Diffusion coefficient of a generalized exclusion process with up to 3 particles a site

Each site of an infinite chain holds 0 to 3 particles. Strings of adjacent sites change at these rates:
10 ⇌ 01: 3 both ways
11 ⇌ 02: 3/2 forward, 3 back
12 ⇌ 03: 8 forward, 2 back
20 ⇌ 11: 3 forward, 3/2 back
21 ⇌ 12: 1 both ways
22 ⇌ 13: 24 forward, 3 back
30 ⇌ 21: 2 forward, 8 back
31 ⇌ 22: 3 forward, 24 back
32 ⇌ 23: 3 both ways
In equilibrium the sites are independent, and 0, 1, 2, 3 have probabilities 8/15, 4/15, 1/15, 2/15. Particles are conserved, so there is no gap: if nothing else is conserved, hydrodynamics predicts that a wave of small wave number k relaxes at the rate Dk². Bound the Green–Kubo coefficient D.

Bounds are rounded outwards (lower ones down, upper ones up). Percentages come from the printed bounds, and the one after “at least” is rounded down.

The density is 4/5, and the particle number's variance per site is χ = 82/75. By the Varadhan–Spohn formula, Dχ is the infimum of ΣPc(d + δG)². The sum is over the forward moves, of probability P, rate c and particle displacement d, and δG is the change in any weighted count G of local patterns. G = 0 gives Dχ ≤ (32/225)(3) + (16/225)(3/2) + (4/225)(8) + (8/225)(3) + (4/225) + (1/225)(24) + (16/225)(2) + (8/225)(3) + (2/225)(3) = 266/225, so D ≤ 133/123.

Upper bounds. Let N count a pattern, with * for any site. Scaling one count optimally removes b²/A, where b = ΣPc·d·δG and A = ΣPc·δG². For G = N(13) − N(31), the flux Pc, in units of 1/50625, splits by (d, δG) as (1, −2): 112, (1, −1): 5696, (1, 0): 39146, (1, 1): 14512, (1, 2): 384. The distinct gains from a pattern of up to 2 sites that contains no 0, alone or less its mirror image:
G | b | A | D ≤
N(12) | −56/675 | 0.3418 | 1.063
N(13) | 104/1125 | 0.2985 | 1.056
N(23) | 8/3375 | 0.1005 | 1.082
N(12) − N(21) | −112/675 | 0.4839 | 1.030
N(13) − N(31) | 208/1125 | 0.4384 | 1.010
N(23) − N(32) | 16/3375 | 0.2272 | 1.082
Together, N(13) − N(31), N(12) − N(21) and N(23) − N(32) have A = [[22192,−6192,−5456], [−6192,24496,5584], [−5456,5584,11504]]/50625 and b = (208/1125, −112/675, 16/3375). The weights −A⁻¹b = (−0.425, 0.322, −0.379) remove b·A⁻¹b, and give D ≤ 0.9590.

Lower bounds. Take other reversible rates a, of either sign, on the same moves, such that forward minus backward rates in a window equal h(window less its last site) − h(window less its first). Then ΣPa·δG = 0 for every G, and Cauchy–Schwarz gives Dχ ≥ (ΣPad)²/Σ(Pa²/c).
With each rule padded to 2 sites, take a = 9 for 10→01, 2 for 11→02, 20 for 12→03, 4 for 20→11, 15 for 21→12, −32 for 22→13, 5 for 30→21, −4 for 31→22, 1 for 32→23. Then h = 9[1] + 4[2] + 5[3], where brackets test a pattern. So Dχ ≥ (34/15)²/(7006/675), and D ≥ 0.4527.

Optimizing over all patterns, or all such rates, within a window:
sites | independent choices of a | D ≥ | D ≤ | seconds
2 | 3 | 0.4528 | 0.9590 | <0.01
3 | 3 | 0.4528 | 0.9365 | 0.2
4 | 24 | 0.8580 | 0.9320 | 1
5 | 78 | 0.8734 | – | 2

So 0.8734 ≤ D ≤ 0.9320, a width of 6.3% of the upper bound. The uncorrelated estimate G = 0 is too high by at least 16%. With the same rates at other densities (a on 4 sites, G on 3):
density | bound from G = 0 | D ≥ | D ≤
348/6167 | 2.732 | 2.721 | 2.723
48/257 | 2.013 | 1.946 | 1.956
192/83 | 1.060 | 0.8809 | 0.9383
4572/1583 | 1.649 | 1.595 | 1.603